Which solvable potential comes closest to a power plus a logarithm in two dimensions?

In the continuum in two dimensions, H = −∇² + V(r) (ħ = 1, mass ½), with V(r) = r² + 4 ln r. With n radial nodes, bound the levels (n = 0, m = 0), (n = 1, m = 0), (n = 1, |m| = 1) and (n = 2, m = 0) by pointwise comparison with solvable potentials. Errors, in brackets, are relative to the kinetic energy.

Bounds are rounded outwards (lower ones down, upper ones up). Errors and the gap come from the printed numbers.

Let U be V plus the centrifugal term. If U − W ≥ c everywhere, min–max puts each level above c plus W's level, and U − W ≤ c puts it below. Each c is proved in interval arithmetic, for rounded parameters. Only some of the forms tried are listed. On each side the last is the best, leaving aside any that barely improves on a simpler one. Errors are measured from the middle of the node count's interval.

For n = 0, m = 0, U = r² + 4 ln r − 0.25/r², and a validated node count gives −0.187 < E < −0.186, with a kinetic energy near 2.43.
- The Coulomb form, W = s(s − 1)/r² − b/r, has the level −b²/(2n + 2s)². With s = 0.5 and b = 1.45: W = −0.25/r² − 1.45/r and U − W ≥ 0.064, tightest at r ≈ 0.34. Adding −(1.45/1)² ≈ −2.103 gives E ≥ −2.04 (76%).
- From below, the search found no gain from moving s away from 0.5 in the Coulomb form.
- The oscillator form, W = s(s − 1)/r² + b²r², has the level b(4n + 2s + 1). With s = 0.5 and b = 2.44: W = −0.25/r² + 5.9536r² and U − W ≤ −3.813, tightest at r ≈ 0.63. Adding 2.44·2 ≈ 4.880 gives E ≤ 1.07 (52%).
- From above, the search found no gain from moving s away from 0.5 in the oscillator form.
The gap is 128%. This is how far the two best curves lie from U:
r | 0.081 | 0.24 | 0.51 | 0.91 | 1.4
probability inside r | 2% | 15% | 49% | 85% | 98%
Coulomb, below | 7.79 | 0.33 | 0.35 | 1.98 | 4.28
oscillator, above | 6.27 | 2.18 | 0.17 | 0.67 | 4.55

For n = 1, m = 0, U = r² + 4 ln r − 0.25/r², and a validated node count gives 6.625 < E < 6.626, with a kinetic energy near 4.12.
- Coulomb, with s = 0.5 and b = 5.02: W = −0.25/r² − 5.02/r and U − W ≥ 5.966, tightest at r ≈ 0.90. Adding −(5.02/3)² ≈ −2.800 gives E ≥ 3.16 (84%).
- Oscillator, with s = 0.5 and b = 1.38: W = −0.25/r² + 1.9044r² and U − W ≤ −0.412, tightest at r ≈ 1.5. Adding 1.38·6 ≈ 8.280 gives E ≤ 7.87 (30%).

For n = 1, |m| = 1, U = r² + 4 ln r + 0.75/r², and a validated node count gives 9.600 < E < 9.601, with a kinetic energy near 5.12.
- Pseudoharmonic, with s = 0.92 and b = 1: W = −0.0736/r² + r² and U − W ≥ 0.225, tightest at r ≈ 0.64. Adding 1·6.84 ≈ 6.840 gives E ≥ 7.06 (50%).
- The Pöschl–Teller form, W = α²s(s − 1)/sinh²(αr) − α²b(b + 1) sech²(αr), has the level −α²(b − s − 2n)² if b > s + 2n. With α = 0.39, s = 1.32 and b = 11.2: W = 0.06424704/sinh²(0.39r) − 20.782944 sech²(0.39r) and U − W ≥ 18.796, tightest at r ≈ 0.46 and 2.1. Adding −(0.39·7.88)² ≈ −9.445 gives E ≥ 9.35 (4.9%).
- Oscillator, with s = 1.5 and b = 1.28: W = 0.75/r² + 1.6384r² and U − W ≤ 0.284, tightest at r ≈ 1.8. Adding 1.28·8 ≈ 10.240 gives E ≤ 10.53 (18%).
- The trigonometric Rosen–Morse form, W = s(s − 1)α²/sin²(αr) − bα cot(αr), has the level −b²/(2n + 2s)² + α²(n + s)² inside a wall at π/α. With α = 0.85, s = 2.02 and b = 6.91: W = 1.488639/sin²(0.85r) − 5.8735 cot(0.85r) and U − W ≤ 4.714, tightest at r ≈ 0.52 and 2.1. Adding 2.567² − (6.91/6.04)² ≈ 5.281 gives E ≤ 10.00 (7.8%).

For n = 2, m = 0, U = r² + 4 ln r − 0.25/r², and a validated node count gives 11.745 < E < 11.746, with a kinetic energy near 6.06.
- Coulomb, with s = 0.5 and b = 9.7: W = −0.25/r² − 9.7/r and U − W ≥ 10.2, tightest at r ≈ 1.3. Adding −(9.7/5)² ≈ −3.764 gives E ≥ 6.43 (88%).
- Trigonometric Rosen–Morse, with α = 0.86, s = 1.33 and b = 5.73: W = 0.32461044/sin²(0.86r) − 4.9278 cot(0.86r) and U − W ≤ 6.19, tightest at r ≈ 0.30 and 2.5. Adding 2.8638² − (5.73/6.66)² ≈ 7.461 gives E ≤ 13.66 (32%).
- Oscillator, with s = 0.5 and b = 1.22: W = −0.25/r² + 1.4884r² and U − W ≤ 0.82, tightest at r ≈ 2.0. Adding 1.22·10 ≈ 12.200 gives E ≤ 13.02 (21%).

By these comparisons, the step from (n = 1, |m| = 1) up to (n = 2, m = 0) is between −3.6 and 3.7, which leaves their order open.